Raising a lower bound a few operators at a time: one C=O bond and one lone pair of formic anhydride with its C4–O5 bond stretched to 1.65 Å, in a state of higher spin

Formic anhydride (C₂H₂O₃, SMILES O=COC=O, with its heavy atoms numbered from the left), with its C4–O5 bond stretched from 1.18 to 1.65 Å. We keep 6 electrons in 5 localized RHF/6-31G orbitals, and freeze the other 32. Filled in the mean field: 1 = s(O5), 2 = σ(C4–O5), 3 = π(C4–O5). Empty: 4 = π*(C4–O5), 5 = σ*(C4–O5).

Let a_p and b_p remove an up and a down electron from orbital p, and E_pq = a_p†a_q + b_p†b_q. Then H = Σ h_pq E_pq + ½ Σ (pq|rs) (E_pq E_rs − δ_qr E_ps) is defined by these rounded integrals, with h_pq = h_qp and (pq|rs) = (qp|rs) = (rs|pq). Any others are set to zero. That can drop small repulsion integrals, apart from their mean field, which we add to h. With that and the rounding, this H is only a model of the active space. Energies are in millihartree.
h11 = −4049, h22 = −3270, h33 = −3264, h44 = −2185, h55 = −3009, h12 = −330, h15 = 111, h25 = 556, h34 = 454
(11|11) = 814, (11|22) = 491, (11|33) = 676, (11|44) = 346, (11|55) = 629, (22|22) = 647, (22|33) = 494, (22|44) = 482, (22|55) = 601, (33|33) = 641, (33|44) = 378, (33|55) = 574, (44|44) = 531, (44|55) = 445, (55|55) = 662
(12|12) = 42, (13|13) = 124, (14|14) = 25, (15|15) = 96, (23|23) = 31, (24|24) = 37, (25|25) = 179, (34|34) = 93, (35|35) = 27, (45|45) = 28
(11|12) = −3, (11|15) = 41, (11|25) = −195, (11|34) = −172, (22|12) = 42, (22|15) = −75, (22|25) = 24, (22|34) = −7, (33|12) = 28, (33|15) = −18, (33|25) = −131, (33|34) = −134, (44|12) = 7, (44|15) = −43, (44|25) = 83, (44|34) = 57, (55|12) = 34, (55|15) = −49, (55|25) = −85, (55|34) = −73
(12|15) = −59, (12|25) = −21, (12|34) = −6, (13|14) = −54, (13|23) = 25, (13|35) = −14, (13|45) = 9, (14|23) = −12, (14|24) = −6, (14|35) = 4, (14|45) = −8, (15|25) = −9, (15|34) = −15, (23|24) = 16, (23|35) = −14, (23|45) = 24, (24|35) = 15, (24|45) = 25, (25|34) = 104, (35|45) = −3

Here we take a higher spin than the mean field has, and keep the same orbitals and geometry.

E₀ is the lowest energy of this finite-basis H for N↑ = 4 up and N↓ = 2 down electrons. Write u_p = a_p†a_p and d_p = b_p†b_p for the occupations. ⟨H⟩ is linear in the moments, the expectation values of normal-ordered products, which make up the reduced density matrices (RDMs). As H is real, we can take the state to be real, so that a product and its adjoint have the same moment. Minimizing ⟨H⟩ over all values of the moments that meet a chosen set of necessary conditions is a semidefinite program, and gives a lower bound (the variational 2-RDM method, or bootstrap).

The N-representability conditions that we impose are:
- Sum rules: ⟨(N↑ − 4)X⟩ = ⟨(N↓ − 2)X⟩ = 0, where X is 1, a_p†a_q or b_p†b_q.
- Box bounds: a product of occupations has a moment between 0 and 1, and any other moment is within ±0.5.
- ⟨A†A⟩ ≥ 0 for each single operator A that is a product of one or two creators or annihilators.
- The square O†O has ⟨O†O⟩ ≥ 0 for every real combination O of the operators in a chosen basis, so that their moment matrix ⟨A†B⟩ is positive semidefinite. It has a block for each way of changing N↑ and N↓: a†a (with b†b and 1), a†b, b†a, aa, ba, bb, a†a†, a†b†, b†b†, a, b, a† and b†. Complete blocks give the P (pair), Q (hole pair) and G (particle–hole) conditions.

This H is small enough to diagonalize, so we do that first. To make a trial state, we take the main kets of the exact lowest state, and optimize and round their amplitudes. This trial state, which we don't normalize, gives an upper bound. In its kets, pq creates the singlet pair a_p†b_q† + a_q†b_p†, pp creates a_p†b_p†, and a lone p creates a_p†.
ψ = 500|11 22 3 4⟩ − 134|11 25 3 4⟩ − 62|11 55 3 4⟩ + 55|11 33 2 5⟩ + 38|15 22 3 4⟩ − 24|11 44 2 5⟩ + 22|11 34 2 5⟩ − 18|11 24 3 5⟩ + 13|14 22 3 5⟩ − 11|22 55 3 4⟩ − 10|22 33 1 5⟩ − 8|12 55 3 4⟩ + 5|22 44 1 5⟩ − 3|33 44 1 2⟩
Its energy is U ≈ −12814.115, and its correlation energy, counted from the determinant of its most occupied natural orbitals, is 41. The orbitals hold 1.99, 1.85, 1.01, 0.99 and 0.16 electrons. By the gap we mean U minus the lower bound, and by a gain or loss a rise or fall of the lower bound. We also solve with complete blocks beforehand, and use that bound and E₀ to judge our progress and decide when to stop.

We start from an empty basis, and add 60 operators by a quick search that, after each solve, takes the candidate with the highest estimated gain per operator. That gives this basis:
Block a†a: all but the constant, a3†a1, a4†a1, a4†a2, a5†a1, a5†a2, a5†a3, u5, b2†b4, b4†b1, b4†b2, b4†b5, b5†b1, b5†b3 and d5
Block a†b: a1†b2, a1†b5, a2†b2, a2†b5, a3†b3, a3†b4, a4†b3, a4†b4, a5†b1, a5†b2, a5†b5
Block a†b†: a1†b1†, a1†b2†, a1†b5†, a2†b1†, a2†b2†, a2†b5†, a3†b3†, a3†b4†, a4†b3†, a4†b4†, a5†b1†, a5†b2†, a5†b5†
The bound is then −12824.21.

At each step we look for single operators or small groups that would rule out the current minimizer, and shortlist them, mainly by cheap estimates that use ψ. We try each candidate by solving again, and keep the one that raises the bound most per operator. Those that we show or work through are picked afterwards: the winner, and a sample that favours large gains and violations. Choices are made before rounding, and ties or very near ties are broken arbitrarily. Gains, losses and computed bounds follow from the rounded gaps, so a very small gain or loss shows as zero. Moments, matrix entries, weights and other diagnostics are each rounded from unrounded values, so they can disagree in the last digits, or show as zero when small. Numbers are computed in floating point unless they are called proved. Proved bounds are rounded outwards, and the windows between them come from the printed numbers, as do percentages. By the minimizer we mean the optimal moments, taken near their analytic centre if they aren't unique.

The dual solution is a certificate: it writes ⟨H⟩ as the bound plus nonnegative terms, such as weighted squares. A term's slack is its value in ψ, so the slacks add up to the gap and show where the bound, or ψ, falls short. In a tight certificate, an operator's square can therefore have a large weight only if the operator nearly annihilates ψ. A certificate's split into squares isn't unique, so squares that we quote in different places can come from different splits.

Step 1. The gap is 10.09. We try 22 candidates, and show 11.
Slack in each block or other part of the certificate, leaving out any that rounds to zero: a†a 7.5, a†b 1.8, a†b† 0.8.
Terms with most slack, taking at most one from each block: the square of a2†a5 + 0.98 b2†b5 + 0.65 d4 + 0.63 u2 + … with weight 190 has 3.2; the square of a3†b4 − 0.87 a3†b3 + 0.58 a1†b5 + 0.53 a2†b5 + … with weight 58 has 1.0; the square of a1†b1† + 0.75 a2†b2† + 0.66 a3†b3† + 0.36 a4†b4† + … with weight 160 has 0.7.
(a) The minimizer has ⟨u4⟩ = 0.93 (0.98 in ψ) and ⟨a3†b5†b2a4⟩ = −0.008 (0.000 in ψ; coefficient 208 in ⟨H⟩, counting every term with this moment). For A = b2†b5, B = a3†a4, C = d2 and D = a5†a2,
⟨A†A⟩ = ⟨d5⟩ − ⟨d2d5⟩ = 0.0719
⟨A†B⟩ = ⟨a3†b5†b2a4⟩ = −0.0080, ⟨B†B⟩ = ⟨u4⟩ − ⟨u3u4⟩ = 0.015
⟨A†C⟩ = ⟨b2†b5⟩ = −0.196, ⟨B†C⟩ = ⟨d2a3†a4⟩ = −0.005, ⟨C†C⟩ = ⟨d2⟩ = 0.875
⟨A†D⟩ = ⟨a2†b2†b5a5⟩ = −0.117, ⟨B†D⟩ = −⟨a2†a3†a5a4⟩ = −0.009, ⟨C†D⟩ = ⟨d2a2†a5⟩ = −0.180, ⟨D†D⟩ = ⟨u2⟩ − ⟨u2u5⟩ = 0.84
So O = A + 0.5B + 0.3C + 0.2D has ⟨O†O⟩ = −0.0093, against 0.0059 in ψ.
Adding a5†a2 gains 4.06.
(b) The minimizer has ⟨a3†b3†b5a5⟩ = −0.040 (0.00 in ψ; coefficient 54 in ⟨H⟩), ⟨u3u5⟩ = 0.143 (0.08 in ψ), ⟨a4†b3†b5a5⟩ = −0.050 (0.00 in ψ; coefficient −6 in ⟨H⟩), ⟨u5⟩ = 0.158, ⟨d3⟩ = 0.049, ⟨u4u5⟩ = 0.09, ⟨d3d5⟩ = 0.002 and ⟨u5a3†a4⟩ = −0.007. For O = a3†a5 + 0.9 b5†b3 + 0.4 a4†a5,
⟨O†O⟩ = [⟨u5⟩ − ⟨u3u5⟩] + 0.81[⟨d3⟩ − ⟨d3d5⟩] + 0.16[⟨u5⟩ − ⟨u4u5⟩] + 1.8⟨a3†b3†b5a5⟩ − 0.8⟨u5a3†a4⟩ + 0.72⟨a4†b3†b5a5⟩ = 0.015 + 0.038 + 0.011 − 0.072 + 0.006 − 0.036 = −0.038, against 0.016 in ψ.
Adding b5†b3 gains 1.22.
Gains from other candidates: a5†a1 → 0.43; a5†a3 → 0.94; u5 → 0.64; b2†b4 → 2.09; d5 → 0.64; a3†b5, a4†b5 and a5†b3 → 1.43; a4†b5 and a5†b3 → 0.38; b5b3 and b5b4 → 0.64; a2†a4† and a3†a5† → 1.04.
We keep a5†a2, which moves an electron from σ(C4–O5) to σ*(C4–O5).

In tables, O combines the new operators, and perhaps some already in the basis, so that its square has a negative average at the minimizer.

Step 2. The gap is 6.03. We try 21 candidates, and show 9.
Slack by part: a†a 4.3, a†b 1.2, a†b† 0.5.
Terms with most slack: the square of a2†a5 + 0.72 d4 + 0.71 b2†b5 + 0.59 u4 + … with weight 224 has 1.2; the square of a3†b4 − 0.96 a3†b3 + 0.54 a4†b4 + 0.52 a1†b5 + … with weight 69 has 0.8.
The minimizer has ⟨a4†b3†b5a5⟩ = −0.050 (0.00 in ψ; coefficient −6 in ⟨H⟩), ⟨a3†b3†b5a5⟩ = −0.028 (0.000 in ψ; coefficient 54 in ⟨H⟩), ⟨u3u5⟩ = 0.113 (0.079 in ψ), ⟨u5⟩ = 0.122, ⟨d3⟩ = 0.036, ⟨u4u5⟩ = 0.07, ⟨d3d5⟩ = 0.003 and ⟨u5a3†a4⟩ = 0.001. For O = b5†b3 + 0.8 a3†a5 + 0.7 a4†a5,
⟨O†O⟩ = [⟨d3⟩ − ⟨d3d5⟩] + 0.64[⟨u5⟩ − ⟨u3u5⟩] + 0.49[⟨u5⟩ − ⟨u4u5⟩] + 1.6⟨a3†b3†b5a5⟩ + 1.4⟨a4†b3†b5a5⟩ − 1.12⟨u5a3†a4⟩ = 0.033 + 0.006 + 0.025 − 0.045 − 0.070 − 0.001 = −0.052, against 0.022 in ψ.
Adding b5†b3 gains 1.07.
Other candidates:
add | O | ⟨O†O⟩ | in ψ | gain
a4†a1 | b1†b4 + 0.3 a3†a5 − 0.3 a4†a5 + 0.2 a4†a1 − 0.1 b3†b2 | −0.00054 | 0.0038 | 0.39
a4†a2 | b1†b4 + 0.6 a3†a5 − 0.4 a4†a2 − 0.3 a4†a5 − 0.3 b3†b5 − 0.2 b3†b2 | −0.0032 | 0.0067 | 0.39
a5†a3 | b1†b3 − 0.6 a1†a4 + 0.5 a2†a3 + 0.4 b5†b4 + 0.3 b2†b3 − 0.2 a5†a3 | −0.011 | 0.013 | 0.68
b2†b4 | b2†b4 + 0.7 b2†b3 + 0.2 a5†a4 | −0.018 | 0.0045 | 2.15
d5 | a2†a5 − 0.9 b3†b4 − 0.7 d5 + 0.24 u3 + 0.06 a5†a2 | −0.0038 | 0.0061 | 0.44
a3†b5, a4†b5, a5†b3 | a5†b3 − 0.9 a4†b5 − 0.5 a3†b5 | −0.11 | <0.001 | 1.04
b5b3, b5b4 | b5b4 + 0.9 b5b3 | −0.018 | 0 | 0.45
a2†a4†, a3†a5† | a2†a4† + a3†a5† | −0.010 | 0 | 0.46
We keep b2†b4, which moves an electron from π*(C4–O5) to σ(C4–O5). To see why b2†b4 and a5†a4 go together, note that b2†b4|11 34 2 5⟩ = −a5†a4|11 22 3 4⟩ and b2†b4|11 24 3 5⟩ = a5†a4|11 22 3 4⟩. In ψ, |11 34 2 5⟩, |11 24 3 5⟩ and |11 22 3 4⟩ have amplitudes 22, −18 and 500, so they cancel in b2†b4 + 0.08 a5†a4. Its square averages to 0.0024 in ψ, against 0.0074 for b2†b4 alone. The new certificate has b2†b4 in the square of b2†b4 + 0.28 b1†b4 + 0.27 b2†b3 + 0.22 a4†a5 + …, with weight 203.

Step 3. The gap is 3.88. We try 21 candidates, and show 10.
Terms with most slack: the square of a2†a5 + 0.88 b2†b5 + 0.61 d4 + 0.53 d2 + … with weight 256 has 0.8; the square of a3†b3 − 0.8 a3†b4 − 0.49 a1†b5 − 0.22 a2†b2 + … with weight 82 has 0.7.
(a) The minimizer has ⟨a4†b3†b5a5⟩ = −0.025 (0.000 in ψ; coefficient −6 in ⟨H⟩), ⟨u5d3⟩ = 0.033 (0.012 in ψ), ⟨d3⟩ = 0.033, ⟨d5⟩ = 0.079 and ⟨u4d5⟩ = 0.079. For O = a4†b5 − a5†b3,
⟨O†O⟩ = [⟨d5⟩ − ⟨u4d5⟩] + [⟨d3⟩ − ⟨u5d3⟩] + 2⟨a4†b3†b5a5⟩ = 0.000 + 0.000 − 0.050 = −0.050, against less than 0.0001 in ψ.
Adding a4†b5 and a5†b3 gains 0.10, though neither helps alone.
(b) The minimizer has ⟨d1d3⟩ = 0.028 (0.012 in ψ) and ⟨a3†b1†b3a5⟩ = 0.05 (0.00 in ψ; coefficient −28 in ⟨H⟩). For A = b1†b3, B = b2†b4, C = b2†b3 and D = a5†a3,
⟨A†A⟩ = ⟨d3⟩ − ⟨d1d3⟩ = 0.0049
⟨A†B⟩ = −⟨b1†b4†b3b2⟩ = −0.0015, ⟨B†B⟩ = ⟨d4⟩ − ⟨d2d4⟩ = 0.008
⟨A†C⟩ = −⟨d3b1†b2⟩ = −0.0065, ⟨B†C⟩ = ⟨b3†b4⟩ − ⟨d2b3†b4⟩ = 0.0090, ⟨C†C⟩ = ⟨d3⟩ − ⟨d2d3⟩ = 0.031
⟨A†D⟩ = ⟨a3†b1†b3a5⟩ = 0.054, ⟨B†D⟩ = ⟨a3†b2†b4a5⟩ = −0.046, ⟨C†D⟩ = ⟨a3†b2†b3a5⟩ = 0.051, ⟨D†D⟩ = ⟨u3⟩ − ⟨u3u5⟩ = 0.89
So O = A − 0.7B + 0.6C − 0.1D has ⟨O†O⟩ = −0.0077, against 0.0022 in ψ.
Adding a5†a3 gains 0.80.
(c) The minimizer has ⟨d5a3†a4⟩ = −0.008 (0.000 in ψ; coefficient −146 in ⟨H⟩) and ⟨u3d5⟩ = 0.079. For O = a3†b5 − a4†b5,
⟨O†O⟩ = [⟨d5⟩ − ⟨u3d5⟩] + [⟨d5⟩ − ⟨u4d5⟩] + 2⟨d5a3†a4⟩ = 0.0000 + 0.0000 − 0.0160 = −0.0160, against 0 in ψ.
Adding a3†b5 and a4†b5 gains 0.40, though neither helps alone.
Gains from other candidates: u5 → 0.28; b4†b5 → 0.14; b5†b1 → 0.29; b5†b3 → 0.42; a1†b1 → 0.28; a2†a3† and a4†a5† → 0.17; a3†b1†, a3†b2† and a5†b3† → 0.50.
We keep a5†a3, which moves an electron from π(C4–O5) to σ*(C4–O5). Note that a2†a3|11 25 3 4⟩ = −a5†a3|11 22 3 4⟩ and a2†a3|11 24 3 5⟩ = a5†a3|11 22 3 4⟩. In ψ, |11 25 3 4⟩, |11 24 3 5⟩ and |11 22 3 4⟩ have amplitudes −134, −18 and 500, so they cancel in a2†a3 − 0.23 a5†a3. Its square averages to 0.030 in ψ, against 0.059 for a2†a3 alone.

Step 4. The gap is 3.08. We try 21 candidates, and show 12.
(a) The minimizer has ⟨u3d3⟩ = 0.028 (0.011 in ψ) and ⟨a1†b3†b1a3⟩ = −0.004 (0.000 in ψ; coefficient 248 in ⟨H⟩). For A = a1†b1, B = a3†b3 and C = a4†b4,
⟨A†A⟩ = ⟨d1⟩ − ⟨u1d1⟩ = 0.0024
⟨A†B⟩ = −⟨a1†b3†b1a3⟩ = 0.0042, ⟨B†B⟩ = ⟨d3⟩ − ⟨u3d3⟩ = 0.0034
⟨A†C⟩ = −⟨a1†b4†b1a4⟩ = 0.0016, ⟨B†C⟩ = −⟨a3†b4†b3a4⟩ = −0.0027, ⟨C†C⟩ = ⟨d4⟩ − ⟨u4d4⟩ = 0.009
So O = A − 0.9B − 0.4C has ⟨O†O⟩ = −0.0042, against 0.0016 in ψ.
Adding a1†b1 gains 0.45.
(b) The minimizer has ⟨a3†b3†b5a5⟩ = −0.017 (0.000 in ψ; coefficient 54 in ⟨H⟩) and ⟨u3u5⟩ = 0.100 (0.079 in ψ). For A = a3†a5, B = b5†b3 and C = a4†a5,
⟨A†A⟩ = ⟨u5⟩ − ⟨u3u5⟩ = 0.006
⟨A†B⟩ = ⟨a3†b3†b5a5⟩ = −0.0168, ⟨B†B⟩ = ⟨d3⟩ − ⟨d3d5⟩ = 0.028
⟨A†C⟩ = −⟨u5a3†a4⟩ = 0.000, ⟨B†C⟩ = ⟨a4†b3†b5a5⟩ = −0.022, ⟨C†C⟩ = ⟨u5⟩ − ⟨u4u5⟩ = 0.035
So O = A + 0.7B + 0.4C has ⟨O†O⟩ = −0.011, against 0.012 in ψ.
Adding b5†b3 gains 0.44.
(c) The minimizer has ⟨d5a3†a4⟩ = −0.006 (0.000 in ψ; coefficient −146 in ⟨H⟩) and ⟨d5⟩ = 0.0778 (0.0800 in ψ). For A = a3†b5 and B = a4†b5,
⟨A†A⟩ = ⟨d5⟩ − ⟨u3d5⟩ = 0
⟨A†B⟩ = −⟨d5a3†a4⟩ = 0.0059, ⟨B†B⟩ = ⟨d5⟩ − ⟨u4d5⟩ = 0
So O = A − B has ⟨O†O⟩ = −0.012, against 0 in ψ.
Adding a3†b5 and a4†b5 gains 0.22, though neither helps alone.
Gains from other candidates: the constant → 0.39; a5†a1 → 0.33; b4†b2 → 0.24; b5†b1 → 0.32; d5 → 0.39; a2†b1 → 0.18; a4†b5 and a5†b3 → 0.08; b5b1 and b5b2 → 0.17; a3†b1†, a3†b2† and a5†b3† → 0.21.
We keep a1†b1, which flips the spin in s(O5). Note that a1†b1|15 22 3 4⟩ = −a5†b1|11 22 3 4⟩ and a1†b1|14 22 3 5⟩ = a5†b1|11 22 3 4⟩. In ψ, |15 22 3 4⟩, |14 22 3 5⟩ and |11 22 3 4⟩ have amplitudes 38, 13 and 500, so they cancel in a1†b1 + 0.05 a5†b1. Its square averages to 0.00074 in ψ, against 0.0023 for a1†b1 alone. The new certificate has a1†b1 in the square of a1†b1 − 0.94 a1†b5 + 0.48 a2†b2 − 0.37 a1†b2 + …, with weight 172, and its cross terms with a1†b1 supply −127 of the coefficient −660 of ⟨b1†b2⟩ in ⟨H⟩.

Step 5. The gap is 2.632. We try 20 candidates, and show 6.
add | O | ⟨O†O⟩ | in ψ | gain
a4†a2 | a3†a5 + 0.6 b1†b4 − 0.5 a4†a2 − 0.4 a4†a5 − 0.3 b3†b5 − 0.2 b3†b2 | −0.0022 | 0.0046 | 0.149
b5†b3 | a3†a5 + 0.9 b5†b3 + 0.5 a2†a4 − 0.1 a5†a4 | −0.010 | 0.0054 | 0.498
a2†b1 | a1†b1 − a3†b3 + 0.8 a1†b2 + 0.4 a2†b1 − 0.06 a5†b1 | −0.0029 | 0.0011 | 0.180
a3†b5, a5†b3 | a3†b5 − a5†b3 | −0.027 | <0.0001 | 0.272
a2†a3†, a4†a5† | a2†a3† − a4†a5† | −0.0087 | 0 | 0.081
a3†b1†, a3†b2†, a5†b3† | a3†b1† + 0.5 a3†b2† − 0.05 a5†b3† | −0.0029 | 0.0010 | 0.156
We keep b5†b3, which moves an electron from π(C4–O5) to σ*(C4–O5).

Step 6. The gap is 2.134. We try 18 candidates.
Slack by part: a†a 1.88, a†b 0.18, a†b† 0.07.
Terms with most slack: the square of a2†a5 + 0.78 b2†b5 + 0.57 d4 + 0.51 d2 + … with weight 284 has 0.7.
As a check, we then solve for each operator not yet in block a†a, with these gains: the constant → 0.158; a3†a1 → 0.039; a4†a1 → 0.084; a4†a2 → 0.217; a5†a1 → 0.181; u5 → 0.158; b4†b1 → 0.058; b4†b2 → 0.166; b4†b5 → 0.123; b5†b1 → 0.248; d5 → 0.158.
And for each not yet in block a†b: a1†b3 → 0.000; a1†b4 → 0.000; a2†b1 → 0.098; a2†b3 → 0.000; a2†b4 → 0.000; a3†b1 → 0.000; a3†b2 → 0.000; a3†b5 → 0.000; a4†b1 → 0.000; a4†b2 → 0.000; a4†b5 → 0.000; a5†b3 → 0.000; a5†b4 → 0.000.
The best of these is also the best of our candidates. We keep b5†b1, which moves an electron from s(O5) to σ*(C4–O5).

Step 7. The gap is 1.886. We try 16 candidates, and show 6.
add | O | ⟨O†O⟩ | in ψ | gain
a4†a2 | b1†b4 − 0.3 a4†a2 − 0.3 b3†b5 − 0.1 b3†b2 − 0.04 a5†a4 + 0.02 b3†b1 | −0.00090 | 0.0019 | 0.185
b4†b2 | a3†a5 + 0.3 b5†b3 + 0.2 a4†a5 + 0.06 b4†b2 − 0.03 b3†b1 | −0.00073 | 0.0026 | 0.175
a2†b1 | a1†b2 + 0.8 a1†b1 + 0.3 a2†b1 − 0.2 a5†b5 | −0.00058 | 0.00019 | 0.086
a2†b4, a3†b5, a5†b3 | a5†b3 − 0.8 a2†b4 − 0.7 a3†b5 | −0.016 | <0.0001 | 0.380
a2†b4, a5†b3 | a2†b4 − 0.9 a5†b3 | −0.010 | <0.0001 | 0.310
a2†a4†, a3†a5† | a2†a4† + a3†a5† | −0.0045 | 0 | 0.171
We keep a4†a2, which moves an electron from σ(C4–O5) to π*(C4–O5).

Step 8. The gap is 1.701. We try 15 candidates, and show 6.
add | O | ⟨O†O⟩ | in ψ | gain
b4†b2 | a3†a5 + 0.3 a4†a5 + 0.3 b5†b3 + 0.07 b4†b2 − 0.03 b3†b1 | −0.00058 | 0.0023 | 0.196
a2†b4, a3†b5, a5†b3 | a5†b3 − 0.8 a2†b4 − 0.7 a3†b5 | −0.013 | <0.0001 | 0.319
a2†b4, a5†b3 | a2†b4 − 0.9 a5†b3 | −0.0084 | 0.00002 | 0.267
a4†b5, a5†b3 | a4†b5 − 0.9 a5†b3 | −0.0095 | 0.00002 | 0.078
a2†a3†, a2†a4†, a3†a5† | a2†a4† + 0.9 a3†a5† − 0.6 a2†a3† | −0.0051 | 0 | 0.378
a2†a4†, a3†a5† | a2†a4† + a3†a5† | −0.0038 | 0 | 0.163
We keep b4†b2, which moves an electron from σ(C4–O5) to π*(C4–O5). Note that a4†a5|11 34 2 5⟩ = −b4†b2|11 22 3 4⟩ and a4†a5|11 24 3 5⟩ = b4†b2|11 22 3 4⟩. In ψ, |11 34 2 5⟩, |11 24 3 5⟩ and |11 22 3 4⟩ have amplitudes 22, −18 and 500, so they cancel in a4†a5 + 0.08 b4†b2. Its square averages to 0.012 in ψ, against 0.017 for a4†a5 alone.

Step 9. The gap is 1.505. We try 15 candidates, and show 7.
Slack by part: single operators 0.01, a†a 1.34, a†b 0.11, a†b† 0.05.
Terms with most slack: the square of a2†a5 + 0.83 b2†b5 + 0.56 d4 + 0.45 d2 + … with weight 272 has 0.59.
(a) The minimizer has ⟨d4a2†a5⟩ = −0.0026 (0.0000 in ψ; coefficient 166 in ⟨H⟩), ⟨d4⟩ = 0.0094, ⟨u2d4⟩ = 0.0094 and ⟨u5d4⟩ = 0.0094. For O = a2†b4 − a5†b4,
⟨O†O⟩ = [⟨d4⟩ − ⟨u2d4⟩] + [⟨d4⟩ − ⟨u5d4⟩] + 2⟨d4a2†a5⟩ = 0.0000 + 0.0000 − 0.0052 = −0.0052, against 0.00003 in ψ.
Adding a2†b4 and a5†b4 gains 0.347, though neither helps alone.
(b) The minimizer has ⟨a2†b3†b4a5⟩ = −0.004 (0.000 in ψ; coefficient 208 in ⟨H⟩) and ⟨u5d3⟩ = 0.020 (0.012 in ψ). For A = a2†b4, B = a5†b3 and C = a3†b5,
⟨A†A⟩ = ⟨d4⟩ − ⟨u2d4⟩ = 0
⟨A†B⟩ = −⟨a2†b3†b4a5⟩ = 0.0043, ⟨B†B⟩ = ⟨d3⟩ − ⟨u5d3⟩ = 0.001
⟨A†C⟩ = −⟨a2†b5†b4a3⟩ = 0.000, ⟨B†C⟩ = −⟨a3†b3†b5a5⟩ = 0.002, ⟨C†C⟩ = ⟨d5⟩ − ⟨u3d5⟩ = 0
So O = A − B + 0.6C has ⟨O†O⟩ = −0.010, against less than 0.0001 in ψ.
Adding a2†b4, a3†b5 and a5†b3 gains 0.267, though none of them helps alone.
Gains from other candidates: a5†a1 → 0.134; u5 → 0.094; b4†b1 → 0.074; b4†b1 and b4†b5 → 0.262; b4†b5 → 0.068.
We keep a2†b4 and a5†b4.

Step 10. The gap is 1.158. We try 24 candidates, and show 12.
(a) The minimizer has ⟨a2†b5†b4a4⟩ = −0.0011 (0.0000 in ψ; coefficient 50 in ⟨H⟩) and ⟨u2d4⟩ = 0.0089 (0.0081 in ψ). For A = a2†b4 and B = a4†b5,
⟨A†A⟩ = ⟨d4⟩ − ⟨u2d4⟩ = 0
⟨A†B⟩ = −⟨a2†b5†b4a4⟩ = 0.0011, ⟨B†B⟩ = ⟨d5⟩ − ⟨u4d5⟩ = 0
So O = A − B has ⟨O†O⟩ = −0.0022, against 0 in ψ.
Adding a4†b5 gains 0.019.
(b) The minimizer has ⟨u5⟩ = 0.089 (0.082 in ψ). For A = a4†a5†, B = a2†a3† and C = a3†a5†,
⟨A†A⟩ = 1 − ⟨u4⟩ − ⟨u5⟩ + ⟨u4u5⟩ = 0
⟨A†B⟩ = ⟨a2†a3†a5a4⟩ = 0.0017, ⟨B†B⟩ = 1 − ⟨u2⟩ − ⟨u3⟩ + ⟨u2u3⟩ = 0
⟨A†C⟩ = −⟨a3†a4⟩ + ⟨u5a3†a4⟩ = −0.0011, ⟨B†C⟩ = ⟨a2†a5⟩ − ⟨u3a2†a5⟩ = 0.0003, ⟨C†C⟩ = 1 − ⟨u3⟩ − ⟨u5⟩ + ⟨u3u5⟩ = 0
So O = A − 0.9B + 0.7C has ⟨O†O⟩ = −0.0050, against 0 in ψ.
Adding a2†a3†, a3†a5† and a4†a5† gains 0.126.
(c) The minimizer has ⟨a2†b3†b4a5⟩ = −0.004 (0.000 in ψ; coefficient 208 in ⟨H⟩) and ⟨u5d3⟩ = 0.019 (0.012 in ψ). For A = a2†b4 and B = a5†b3,
⟨A†A⟩ = ⟨d4⟩ − ⟨u2d4⟩ = 0
⟨A†B⟩ = −⟨a2†b3†b4a5⟩ = 0.0037, ⟨B†B⟩ = ⟨d3⟩ − ⟨u5d3⟩ = 0.001
So O = A − 0.9B has ⟨O†O⟩ = −0.0059, against 0.00002 in ψ.
Adding a5†b3 gains 0.183.
Gains from other candidates: the constant → 0.033; a3†a1 → 0.019; a4†a1 → 0.040; a5†a1 → 0.098; b4†b1 → 0.058; a1†b3 → 0.018; a3†b2 → 0.046; a3†b5 → 0.036; a2†a5† and a3†a4† → 0.024.
We keep a5†b3, which moves an electron from π(C4–O5) to σ*(C4–O5) and flips its spin.

Step 11. The gap is 0.975. We try 25 candidates, and show 8.
Terms with most slack: the square of b2†b5 + 0.62 u2 − 0.6 d1 + 0.54 a2†a5 + … with weight 304 has 0.28; the square of a1†b5 + 0.8 a3†b4 + 0.68 a1†b2 + 0.62 a2†b2 + … with weight 107 has 0.07.
The off-diagonal moments that lower the minimizer's energy most, relative to ψ, are ⟨b1†b2⟩ = 0.0248 (0.0234 in ψ; coefficient −660 in ⟨H⟩), ⟨a3†b2†b5a4⟩ = −0.004 (0.000 in ψ; coefficient 208 in ⟨H⟩) and ⟨a1†b1†b5a5⟩ = −0.023 (−0.019 in ψ; coefficient 192 in ⟨H⟩).
add | O | ⟨O†O⟩ | in ψ | gain
a4†a1, b4†b1, b4†b5 | a3†a2 + 0.4 a4†a2 + 0.4 b4†b5 + 0.1 b4†b2 − 0.07 a4†a1 − 0.03 b4†b1 | −0.00024 | 0.00034 | 0.168
b4†b5 | a1†a4 − a3†a2 − 0.4 a4†a2 − 0.4 b4†b5 + 0.2 a2†a4 − 0.1 b4†b2 | −0.00077 | 0.0017 | 0.033
a1†b4, a3†b5, a4†b2 | a3†b5 − 0.7 a4†b2 − 0.4 a1†b4 | −0.0049 | 0.00045 | 0.254
a2†b1 | a1†b1 − 0.8 a3†b3 − 0.7 a2†b2 − 0.5 a5†b5 + 0.3 a2†b1 | −0.0010 | 0.00041 | 0.089
a3†b5, a4†b2 | a3†b5 − 0.7 a4†b2 | −0.0040 | 0.00045 | 0.205
a4†b2 | a5†b4 − 0.6 a4†b2 − 0.6 a5†b3 | −0.0013 | 0.00015 | 0.042
a4†b5 | a4†b5 − 0.7 a5†b3 | −0.0025 | 0.00002 | 0.035
a1†a4†, a3†a5†, a4†a5† | a4†a5† − 0.8 a1†a4† + 0.8 a3†a5† | −0.0044 | 0 | 0.083
We keep a3†b5 and a4†b2.

Step 12. The gap is 0.770. We try 21 candidates, and show 6.
add | O | ⟨O†O⟩ | in ψ | gain
a1†b4 | a1†b4 + 0.7 a5†b3 | −0.0018 | 0.00002 | 0.049
a1†b4, a2†b3 | a1†b4 − 0.9 a2†b3 | −0.0037 | 0 | 0.131
a2†b3 | a2†b3 + a5†b4 | −0.00056 | 0.000031 | 0.013
a3†b1 | a3†b5 − 0.5 a5†b4 − 0.3 a3†b1 | −0.00026 | 0.00027 | 0.018
a3†b2 | a3†b2 + a3†b5 | −0.0023 | 0.00009 | 0.137
a4†b5 | a4†b5 − 0.9 a3†b5 | −0.0014 | 0 | 0.051
We keep a3†b2, which moves an electron from σ(C4–O5) to π(C4–O5) and flips its spin.

Step 13. The gap is 0.633. We try 20 candidates, and show 10.
Slack by part: a†a 0.50, a†b 0.10, a†b† 0.03.
Terms with most slack: the square of b2†b5 + 0.76 a2†a5 + 0.65 b3†b4 + 0.58 a3†a4 + … with weight 153 has 0.15; the square of a1†b5 + 0.8 a1†b2 + 0.77 a2†b2 + 0.72 a2†b5 + … with weight 115 has 0.07.
(a) The minimizer has ⟨a1†b3†b4a5⟩ = 0.0013 (0.0000 in ψ; coefficient −30 in ⟨H⟩) and ⟨u5d3⟩ = 0.0140 (0.0123 in ψ). For A = a1†b4 and B = a5†b3,
⟨A†A⟩ = ⟨d4⟩ − ⟨u1d4⟩ = 0
⟨A†B⟩ = −⟨a1†b3†b4a5⟩ = −0.0013, ⟨B†B⟩ = ⟨d3⟩ − ⟨u5d3⟩ = 0.0008
So O = A + 0.7B has ⟨O†O⟩ = −0.0014, against 0.00002 in ψ.
Adding a1†b4 gains 0.030.
(b) The minimizer has ⟨d5a3†a4⟩ = −0.0011 (0.0000 in ψ; coefficient −146 in ⟨H⟩), ⟨d5⟩ = 0.0801, ⟨u3d5⟩ = 0.0799 and ⟨u4d5⟩ = 0.0801. For O = a4†b5 − 0.9 a3†b5,
⟨O†O⟩ = [⟨d5⟩ − ⟨u4d5⟩] + 0.81[⟨d5⟩ − ⟨u3d5⟩] + 1.8⟨d5a3†a4⟩ = 0.00000 + 0.00016 − 0.00198 = −0.00182, against 0 in ψ.
Adding a4†b5 gains 0.070.
Gains from other candidates: the constant → 0.028; a5†a1 → 0.061; b4†b5 → 0.015; a1†b3, a1†b4 and a2†b3 → 0.181; a2†b1 → 0.068; a3†b1 → 0.057; a2†a3† and a4†a5† → 0.054; a3†b1†, a3†b2† and a5†b3† → 0.106.
We keep a4†b5, which moves an electron from σ*(C4–O5) to π*(C4–O5) and flips its spin.

Step 14. The gap is 0.563. We try 20 candidates, and show 6.
add | O | ⟨O†O⟩ | in ψ | gain
a5†a1 | (no short one found with round coefficients and a sizeable violation) | – | – | 0.071
a1†b4, a2†b3 | a1†b4 − a2†b3 | −0.0029 | 0 | 0.086
a2†b1 | a1†b1 − 0.6 a3†b3 + 0.2 a2†b1 − 0.1 a2†b2 | −0.00025 | 0.000064 | 0.053
b4b1, b4b2 | b4b2 − 0.3 b4b1 | −0.00054 | 0.000020 | 0.032
b4b1, b4b2, b5b4 | b4b2 − 0.6 b5b4 − 0.3 b4b1 | −0.0012 | 0.00002 | 0.073
a3†b1†, a3†b2†, a5†b3† | a3†b1† + 0.5 a3†b2† − 0.03 a5†b3† | −0.0013 | 0.00028 | 0.088
We keep a5†a1, which moves an electron from s(O5) to σ*(C4–O5).

Step 15. The gap is 0.492. We try 18 candidates, and show 7.
add | O | ⟨O†O⟩ | in ψ | gain
a1†b4 | a1†b4 + 0.5 a5†b3 | −0.00049 | 0.000008 | 0.013
a1†b4, a2†b3 | a1†b4 − a2†b3 | −0.0025 | 0 | 0.057
a2†b1 | a1†b1 − 0.6 a3†b3 + 0.2 a2†b1 − 0.1 a2†b2 | −0.00027 | 0.000064 | 0.057
a4†b1 | a3†b5 − 0.8 a4†b2 + 0.2 a4†b1 | −0.00050 | 0.000050 | 0.020
b4b1, b4b2, b5b4 | b4b2 − 0.6 b5b4 − 0.3 b4b1 | −0.00089 | 0.000020 | 0.059
a2†a3†, a4†a5† | a2†a3† − a4†a5† | −0.0019 | 0 | 0.030
a3†b1†, a3†b2†, a5†b3† | a3†b1† + 0.5 a3†b2† − 0.03 a5†b3† | −0.0011 | 0.00028 | 0.082
We keep a2†b1, which moves an electron from s(O5) to σ(C4–O5) and flips its spin. The new certificate has a2†b1 in the square of a1†b1 − 0.61 a2†b5 − 0.53 a2†b2 + 0.32 a2†b1 + …, with weight 205, and its cross terms with a2†b1 supply 70 of the coefficient 84 of ⟨u2b1†b2⟩ in ⟨H⟩.

Step 16. The gap is 0.435. We try 17 candidates, and show 10.
(a) For A = a3†b2, B = a5†b3 and C = a3†b1,
⟨A†A⟩ = ⟨d2⟩ − ⟨u3d2⟩ = 0.00003
⟨A†B⟩ = −⟨a3†b3†b2a5⟩ = 0.00013, ⟨B†B⟩ = ⟨d3⟩ − ⟨u5d3⟩ = 0.0008
⟨A†C⟩ = ⟨b1†b2⟩ − ⟨u3b1†b2⟩ = 0.00075, ⟨B†C⟩ = −⟨a3†b3†b1a5⟩ = −0.0005, ⟨C†C⟩ = ⟨d1⟩ − ⟨u3d1⟩ = 0.0034
So O = A − 0.3B − 0.2C has ⟨O†O⟩ = −0.00020, against 0.000070 in ψ.
Adding a3†b1 gains 0.027.
(b) The minimizer has ⟨u1d3⟩ = 0.0136 (0.0123 in ψ) and ⟨a1†b5†b3a4⟩ = −0.0005 (0.0000 in ψ; coefficient 8 in ⟨H⟩). For A = a4†b5 and B = a1†b3,
⟨A†A⟩ = ⟨d5⟩ − ⟨u4d5⟩ = 0
⟨A†B⟩ = −⟨a1†b5†b3a4⟩ = 0.00046, ⟨B†B⟩ = ⟨d3⟩ − ⟨u1d3⟩ = 0.0001
So O = A − 0.9B has ⟨O†O⟩ = −0.00075, against 0 in ψ.
Adding a1†b3 gains 0.015.
(c) The minimizer has ⟨d4b2†b5⟩ = −0.00038 (0.0000 in ψ; coefficient 116 in ⟨H⟩), ⟨d4b1†b2⟩ = 0.00251 (0.00218 in ψ; coefficient 26 in ⟨H⟩), ⟨d1d4⟩ = 0.007, ⟨d2d4⟩ = 0.0005, ⟨d4d5⟩ = 0.0001 and ⟨d4b1†b5⟩ = 0.0001. For O = b4b2 − 0.6 b5b4 − 0.3 b4b1,
⟨O†O⟩ = ⟨d2d4⟩ + 0.36⟨d4d5⟩ + 0.09⟨d1d4⟩ + 1.2⟨d4b2†b5⟩ − 0.6⟨d4b1†b2⟩ − 0.36⟨d4b1†b5⟩ = 0.00050 + 0.00004 + 0.00063 − 0.00046 − 0.00151 − 0.00004 = −0.00084, against 0.000020 in ψ.
Adding b4b1, b4b2 and b5b4 gains 0.046.
Gains from other candidates: the constant → 0.025; u5 → 0.025; d5 → 0.025; a1†b3, a1†b4 and a2†b3 → 0.128; a1†b4 → 0.023; a4†b1 → 0.024; a3†b1†, a3†b2† and a5†b3† → 0.063.
We keep a1†b3, a1†b4 and a2†b3. Since a1†b3 puts an electron into the nearly full s(O5), it nearly annihilates ψ, and its square averages to about 0 there. The new certificate has a1†b3 in the square of a1†b4 + 0.37 a1†b3 + 0.24 a2†b4 − 0.06 a5†b4 + …, with weight 451, and its cross terms with a1†b3 supply −333 of the coefficient −344 of ⟨u1b3†b4⟩ in ⟨H⟩.

With 20 operators added, the bound is −12814.422 and the gap is 0.307. We stop here, because little is left to gain in this way.

Gains from completing one block: a†a → 0.088; a†b → 0.068; b†a → 0.006; aa → 0.000; ba → 0.000; bb → 0.043; a†a† → 0.107; a†b† → 0.130; b†b† → 0.000.
Completing every block, which gives all of P, Q and G, would leave a gap of 0.093. Adding the T1 and T2 conditions as well, ⟨O†O + OO†⟩ ≥ 0 for every cubic O, would leave 0.090.

To see which of the first 15 choices still matter, we take each out of the final basis in turn:
operators | gain when added | loss if removed now
a5†a2 | 4.06 | 0.113
b2†b4 | 2.15 | 0.502
a5†a3 | 0.80 | 0.526
a1†b1 | 0.45 | 0.102
b5†b3 | 0.498 | 0.078
b5†b1 | 0.248 | 0.091
a4†a2 | 0.185 | 0.027
b4†b2 | 0.196 | 0.033
a2†b4, a5†b4 | 0.347 | 0.495
a5†b3 | 0.183 | 0.196
a3†b5, a4†b2 | 0.205 | 0.178
a3†b2 | 0.137 | 0.094
a4†b5 | 0.070 | 0.051
a5†a1 | 0.071 | 0.041
a2†b1 | 0.057 | 0.056

The sum-of-squares certificate for the conditions that we chose, rounded to rational numbers and verified in exact arithmetic, proves E₀ ≥ −12814.422. These are some of its main squares:
weight | operator | slack
467 | a2†b5 − 0.19 a5†b5 − 0.17 a5†b2 − 0.12 a1†b2 + … | 0.006
321 | b1†b2 + 0.49 d2 − 0.38 u1 + 0.27 d3 + … | 0.011
242 | a2†b2 − 0.42 a5†b5 + 0.41 a1†b2 − 0.32 a4†b4 + … | 0.010
193 | b2†b5 + 0.59 a3†a4 + 0.49 d2 + 0.47 d4 + … | 0.049
153 | a5†b5 − 0.48 a4†b4 − 0.45 a3†b3 + 0.29 a5†b2 + … | 0.010
128 | d1 − 0.83 u2 + 0.76 d3 − 0.75 u1 + … | 0.014
Note that a2†b5|11 55 3 4⟩ = −a5†b2|11 22 3 4⟩. These kets have amplitudes −62 and 500 in ψ, so they cancel in a2†b5 − 0.12 a5†b2. Its square averages to 0.00030 in ψ, against 0.013 for a2†b5 alone.

With the trial state, we have proved −12814.422 ≤ E₀ ≤ −12814.114, a window of 0.308, or 0.75% of ψ's correlation energy. Our earlier diagonalization gave E₀ ≈ −12814.205, so the lower bound is off by 0.217 and the upper by 0.091.